Three-photon Rabi model with a Kerr term: can a converged truncation be trusted?

A doublet (σz = ±1, σ₊ = σ₋† = |↑⟩⟨↓|) couples to an untruncated oscillator a. In units of a's quantum,
H = a†a + 1.5σz + 0.005a†²a² + 0.1(a³ + a†³)(σ₊ + σ₋).
Among the states that H connects to |2,↓⟩ (two quanta), the lowest level seems to settle when a few are kept. Is that plateau the sector's ground energy?

Bounds are rounded outwards (lower ones down, upper ones up). Gaps and percentages come from the printed numbers.

a³σ₊ annihilates |2,↓⟩, and a†³σ₊ and a†³σ₋ alternately generate |2,↓⟩, |5,↑⟩, |8,↓⟩, |11,↑⟩, |14,↓⟩, …. In this chain d(n) = ⟨n|H|n⟩ and β(n) = ⟨n−1|H|n⟩², counting sites from 0.
|6j+2,↓⟩: d(2j) = (6j+2) − 1.5 + 0.005(6j+2)(6j+1) = 0.18j² + 6.09j + 0.51, β(2j) = 0.01(6j+2)(6j+1)(6j).
|6j+5,↑⟩: d(2j+1) = (6j+5) + 1.5 + 0.005(6j+5)(6j+4) = 0.18j² + 6.27j + 6.6, β(2j+1) = 0.01(6j+5)(6j+4)(6j+3).
Thus d = 0.51, 6.6, 6.78, 13.05, 13.41, 19.86, 20.4, 27.03, … and β = 0, 0.6, 3.36, 9.9, 21.84, 40.8, 68.4, 106.26, ….

Cut after sites 1, 2, 3, 4, 6 and 8, the chain gives the upper bounds 0.4130222, 0.4041585, 0.4027923, 0.4025452, 0.4024710 and 0.4024633.

Further along, a flat wave of alternating sign has about this energy:
n | (d(n) + d(n+1))/2 | β(n+1) | β(n+2) | mean d minus both √β
2 | 9.915 | 9.9 | 21.84 | 2.10
4 | 16.635 | 40.8 | 68.4 | 1.98
10 | 38.955 | 392.7 | 506.16 | −3.36
20 | 83.355 | 2620.8 | 3006.96 | −22.7
40 | 199.155 | 19065 | 20482.56 | −82.0
100 | 762.555 | 280941.6 | 289341.36 | −305
200 | 2421.555 | 2203482.6 | 2236479.36 | −558
400 | 8439.555 | 17453364.6 | 17584155.36 | 68.5

For any weight q > 0, a link can lower the energy by at most qψ(n)² + (β/q)ψ(n−1)², by a completed square. So H ≥ diag R, with R(n) = d(n) − q(n) − β(n+1)/q(n+1) and q(0) = 0. The weights q(2j) = 0.004(6j+2)(6j+1) and q(2j+1) = 0.004(6j+5)(6j+4) give, for n ≥ 1,
R(2j) = 0.18j² + 6.09j + 0.51 − 0.004(6j+2)(6j+1) − 2.5(6j+3) = 0.036j² − 8.982j − 6.998,
R(2j+1) = 0.18j² + 6.27j + 6.6 − 0.004(6j+5)(6j+4) − 2.5(6j+6) = 0.036j² − 8.946j − 8.48.
So the lowest energy is E ≥ R(250) = −567.248.

Now keep up to 286 sites exact. For the tail, q(2j) = 0.0032(6j+2)(6j+1) and q(2j+1) = 0.0032(6j+5)(6j+4) give, for n ≥ 1,
R(2j) = 0.18j² + 6.09j + 0.51 − 0.0032(6j+2)(6j+1) − 3.125(6j+3) = 0.0648j² − 12.7176j − 8.8714,
R(2j+1) = 0.18j² + 6.27j + 6.6 − 0.0032(6j+5)(6j+4) − 3.125(6j+6) = 0.0648j² − 12.6528j − 12.214.
Positive Schur pivots on those sites prove each lower bound. With S = d(0) − E ≈ 556:
last site kept | lower (pivots) | upper (chain cut there) | gap/S | time
35 | −633 (tail) | −39 | 1.1 | 8 ms
68 | −633 (tail) | −143 | 0.88 | 10 ms
115 | −633 (tail) | −306 | 0.59 | 20 ms
167 | −633 (tail) | −454 | 0.32 | 20 ms
224 | −621.0 | −542.7 | 0.14 | 30 ms
285 | −555.9934 | −555.9893 | 7.4e-6 | 30 ms
(tail): set by the least R further out.

So the plateau is misleading: E lies at least 556.39 below 0.4024633. The last trial state peaks on site 227, |683,↑⟩, with ⟨a†a⟩ ≈ 685 and ⟨σz⟩ ≈ −4e-4, where the chain cut after site 8 has ⟨a†a⟩ ≈ 2.07 and ⟨σz⟩ ≈ −0.962 (uncertified). The first bound is short by 2.0% of S.